Electrons at fillings 1/9, 1/3 and 3/7 of graphene's N = 2 Landau level, with Yukawa repulsion

Spin-polarized electrons on the infinite plane are confined to graphene's N = 2 Landau level, with ν particles per flux quantum. Lengths are in magnetic lengths ℓ, and energies in e²/ℓ. The pair potential is v(r) = exp(−0.4r)/r, with transform v̂(k) = 2π/√(k² + 0.16). The level's form factor is F = 1 − (3/4)x + (1/16)x², with x = k². We bound ε, the least interaction energy per particle less the uniform mean field, in this projected model.

Bounds are rounded outwards: lower ones and their terms down, and upper ones (the trial states' energies) up. Gaps and percentages come from the printed numbers.

The guiding centres Rⱼ have a structure factor s = ⟨|Σⱼ exp(ik·Rⱼ)|²⟩/N ≥ 0, averaged over angles and without the mean density's peak. Write x = k² and [f] = ∫s f exp(−x/2) dx. A particle has on average aₘ = 2ν − 2(−1)ᵐ + [Lₘ] ≥ 0 partners of relative angular momentum m, with Laguerre's Lₘ(x). The statistics make aₘ = 0 for even m. With U = (1 − (3/4)x + (1/16)x²)² v̂/(4π), ε = ε₀ + [U]/2, where ε₀ = −½∫U exp(−x/2) dx = −0.225586, rounded down. Since s ≥ 0, any W ≤ U has [W] ≤ [U]. A certificate is a W whose moment the constraints bound from below. Interval arithmetic proves each inequality for all x > 0.

Those are the pair constraints. For three-fermion operators O, ⟨O†O + OO†⟩ ≥ 0 gives matrix conditions on the same unknowns. T2 is for a pair with odd m and a hole with angular momentum j about it, up to some m + j. Its diagonal is aₘ/4 + [ψ] ≥ 1, where ψ = 2(i!/(i + l)!) xˡ Lᵢ⁽ˡ⁾(x)² exp(−x/2), i = min(m, j) and l = |m − j|. T1 is for three particles, up to some total angular momentum, and starts with 3a₁ + a₃ ≥ 16 − 16/(3ν).

ν = 1/9.
W = 0.1981L₀ + 0.0911L₁ + 0.1095L₂ + 0.0846L₃ + 0.0489L₄ + 0.0195L₅ + 0.0078L₆ + 0.0028L₇ = 0.5623 − 0.9234x + 1.0275x²/2 − 0.7292x³/6 + 0.3614x⁴/24 − 0.1251x⁵/120 + 0.0274x⁶/720 − 0.0028x⁷/5040 ≤ U

x | 0.5 | 1 | 2 | 3.9 | 7 | 9.5 | 15
U | 0.2526 | 0.0453 | 0.0213 | 0.2356 | 0.2635 | 0.0377 | 1.867
W | 0.2148 | 0.0452 | 0.0082 | 0.2353 | 0.2398 | 0.0354 | 1.364

So [W] = 0.3326 − 1.1246ν + 0.0911a₁ + 0.0846a₃ + 0.0195a₅ + 0.0028a₇, and ε ≥ −0.225586 + 0.103822 = −0.121764.

ν = 1/3.
W = 0.0687L₀ + 0.0446L₂ + 0.0393L₃ + 0.0201L₄ + 0.0027L₅ = 0.1754 − 0.301x + 0.3101x²/2 − 0.1467x³/6 + 0.0336x⁴/24 − 0.0027x⁵/120 ≤ U

x | 0.5 | 1 | 1.8 | 4 | 7 | 10 | 16.4
U | 0.2526 | 0.0453 | 0.0078 | 0.2451 | 0.2635 | 0.0098 | 3.730
W | 0.0607 | 0.0064 | 0.0076 | 0.2228 | 0.2627 | −0.0296 | 3.676

So [W] = 0.1828 − 0.3508ν + 0.0393a₃ + 0.0027a₅, and ε ≥ −0.22559 + 0.03293 = −0.19266.

ν = 3/7.
W = 0.0636L₀ + 0.0413L₂ + 0.0353L₃ + 0.0176L₄ + 0.0018L₅ = 0.1596 − 0.2679x + 0.2708x²/2 − 0.1237x³/6 + 0.0266x⁴/24 − 0.0018x⁵/120 ≤ U

x | 0.5 | 1 | 1.7 | 4 | 8.1 | 19.5
U | 0.2526 | 0.0453 | 0.0033 | 0.2451 | 0.1652 | 11.60
W | 0.0570 | 0.0076 | 0.0032 | 0.2033 | 0.1647 | 11.51

So [W] = 0.1708 − 0.3192ν + 0.0353a₃ + 0.0018a₅, and ε ≥ −0.22559 + 0.01700 = −0.20859.

Upper bounds come from Hartree–Fock states. Uniform occupation gives νε₀, and each density wave adds its direct energy less its exchange. Laughlin's 1/p state has aₘ = 0 for m < p, so its energy is at most the largest that the constraints then allow. Each crystal starts as named and is iterated towards self-consistency, which changes its pattern where marked. One crystal that converged poorly is left out.

State | ν = 1/9 | ν = 1/3 | ν = 3/7
uniform occupation | −0.02506 | −0.0751 | −0.0966
stripes | −0.08923 (period 6.1) | −0.1507 (period 5.4) | −0.1663 (period 5.5)
triangular Wigner crystal | −0.11072 | −0.1419 | −0.1427
triangular crystal of 2-particle bubbles | −0.10151 (relaxed to a honeycomb) | −0.1623 | −0.1685
Laughlin fluid | −0.06500 (1/9) | −0.0502 (1/3) | –
triangular crystal of 3-particle bubbles | – | −0.1389 | −0.1636
triangular crystal of 4-particle bubbles | – | – | −0.1479
domains of Laughlin's 1/3 and 2/3 | – | – | −0.0230

Optimized lower bounds follow, first from the pair constraints up to a given m, and last with one group of them left out.

Constraints | ν = 1/9 | ν = 1/3 | ν = 3/7 | Time
s ≥ 0 alone | −0.22559 | −0.2256 | −0.2256 | –
m ≤ 1 | −0.22559 | −0.2256 | −0.2256 | 0.03 s
m ≤ 3 | −0.19289 | −0.2147 | −0.2212 | 0.05 s
m ≤ 5 | −0.13397 | −0.1925 | −0.2086 | 0.06 s
m ≤ 7 | −0.12148 | −0.1922 | −0.2068 | 0.08 s
m ≤ 11 | −0.11519 | −0.1918 | −0.2066 | 0.08 s
m ≤ 15 | −0.11450 | −0.1915 | −0.2063 | 0.1 s
m ≤ 19 | −0.11449 | −0.1912 | −0.2061 | 0.1 s
pairs and T1 to 15 | −0.11449 | −0.1912 | −0.2024 | 0.2 s
pairs and T2 to 4 | −0.11449 | −0.1912 | −0.2059 | 0.1 s
pairs and T2 to 10 | −0.11449 | −0.1871 | −0.1963 | 0.3 s
pairs and T1 to 15 and T2 to 16 | −0.11446 | −0.1834 | −0.1931 | 1.4 s
m ≤ 19 without the statistics' zeros | −0.11450 | −0.1923 | −0.2085 | –
m ≤ 19 without aₘ ≥ 0 | −0.22301 | −0.2237 | −0.2240 | –

With gaps relative to the best trial state's gain over uniform occupation:
At ν = 1/9, −0.11446 ≤ ε ≤ −0.11072 (4.4%); T1 and T2 close 0.80% of the gap that pairs leave.
At ν = 1/3, −0.1834 ≤ ε ≤ −0.1623 (24%); T1 and T2 close 27% of the gap that pairs leave.
At ν = 3/7, −0.1931 ≤ ε ≤ −0.1685 (34%); T1 and T2 close 35% of the gap that pairs leave.

The first amplitudes at the relaxations' optima are uncertified, and 0 means under 0.0005.

m | 1 | 3 | 5 | 7
pseudopotential Vₘ | 0.172 | 0.145 | 0.0645 | 0.0361
ν = 1/9: aₘ with pair constraints | 0 | 0 | 0 | 0
with T1 and T2 | 0 | 0 | 0 | 0
in the best trial state | 0 | 0.0007 | 0.01 | 0.06
ν = 1/3: aₘ with pair constraints | 0.82 | 0 | 0.13 | 5.60
with T1 and T2 | 0.83 | 0 | 1.69 | 1.63
in the best trial state | 1.04 | 0.37 | 1.08 | 1.63
ν = 3/7: aₘ with pair constraints | 1.39 | 0 | 1.68 | 4.85
with T1 and T2 | 1.37 | 0.28 | 2.60 | 1.58
in the best trial state | 1.21 | 1.09 | 1.88 | 2.21